A one-dimensional mixture of two Bose gases with contact repulsion

Spinless particles fill an infinite line, with ħ = 1, total density 1 and pair potentials λc δ(x − x′). We bound the ground-state energy per particle, E, at λ = 0.02, 0.1, 0.5 and 10.

Species | Density | Mass | c with A | c with B
A (boson) | 0.3 | 1 | 2 | 2
B (boson) | 0.7 | 1.25 | 2 | 5

Bounds on E and e(γ) are rounded outwards (lower ones down, upper ones up). Gaps come from the printed numbers.

A Lieb–Liniger gas of density n, inverse mass μ and coupling g has the energy density μn³e(γ)/2, with γ = g/(μn). Here e rises from γ at weak coupling to π²/3, and is enclosed from its integral equation, at the unrounded γ. The lowest state of any symmetry is bosonic, so this is a lower bound for any set of species that share μ and g. Split H into such pieces, where the μ's of those that hold a species add to at most its 1/mass, and the g's of those that hold a pair to at most its λc. The pieces' energies add to a lower bound.

λ | Piece | n | μ | g | γ | e(γ) ≥ | Energy
0.02 | AB | 1 | 0.39 | 0.04 | 0.103 | 0.089304 | 0.017414
0.02 | B | 0.7 | 0.41 | 0.06 | 0.209 | 0.17131 | 0.012046
So E ≥ 0.02946.
0.1 | AB | 1 | 0.41 | 0.2 | 0.488 | 0.35846 | 0.07348
0.1 | B | 0.7 | 0.39 | 0.3 | 1.10 | 0.68663 | 0.04593
So E ≥ 0.1194.
0.5 | AB | 1 | 0.46 | 1 | 2.17 | 1.109 | 0.2551
0.5 | B | 0.7 | 0.34 | 1.5 | 6.30 | 1.958 | 0.1142
So E ≥ 0.369.
10 | AB | 1 | 0.8 | 19.7 | 24.6 | 2.817 | 1.1268
10 | A | 0.3 | 0.2 | 0.3 | 5.00 | 1.768 | 0.0048
So E ≥ 1.131. Unused coupling: AB 0.3, BB 30.3.

From above, a group of species shares one Lieb–Liniger wavefunction, with μ averaged over its particles and g over its pairs. Groups that overlap are independent, and add the mean field λc n n′ for each two of their species. Separate domains divide the line; n is then the density inside one, and its energy is weighted by its share.

λ | Group | Domain (share) | n | μ | g | γ | e(γ) ≤ | Energy
0.02 | A | 1 (1) | 0.3 | 1 | 0.04 | 0.133 | 0.11383 | 0.001537
0.02 | B | 1 (1) | 0.7 | 0.8 | 0.1 | 0.179 | 0.14862 | 0.020391
Mean field adds 0.008400, so E ≤ 0.03033.
0.1 | A | 1 (1) | 0.3 | 1 | 0.2 | 0.667 | 0.4641 | 0.00627
0.1 | B | 1 (1) | 0.7 | 0.8 | 0.5 | 0.893 | 0.5856 | 0.08034
Mean field adds 0.04200, so E ≤ 0.1287.
0.5 | AB | 1 (1) | 1 | 0.86 | 1.735 | 2.02 | 1.057 | 0.4545
So E ≤ 0.455.
10 | A | 1 (0.3) | 1 | 1 | 20 | 20.0 | 2.725 | 0.4088
10 | B | 2 (0.7) | 1 | 0.8 | 50 | 62.5 | 3.090 | 0.8652
So E ≤ 1.274.

Method | λ = 0.02 | λ = 0.1 | λ = 0.5 | λ = 10
E ≥, pieces of one species (0.02 s per λ) | 0.02192 | 0.0866 | 0.249 | 0.473
E ≥, pieces of up to two species (0.03 s) | 0.02946 | 0.1194 | 0.369 | 1.131
E ≤, all independent | 0.03033 | 0.1287 | 0.460 | 4.674
E ≤, one group | 0.03070 | 0.1313 | 0.455 | 1.285
E ≤, all apart | 0.03433 | 0.1431 | 0.471 | 1.274
E ≤, best grouping | 0.03033 | 0.1287 | 0.455 | 1.274
best gap/upper bound | 2.9% | 7.2% | 19% | 11%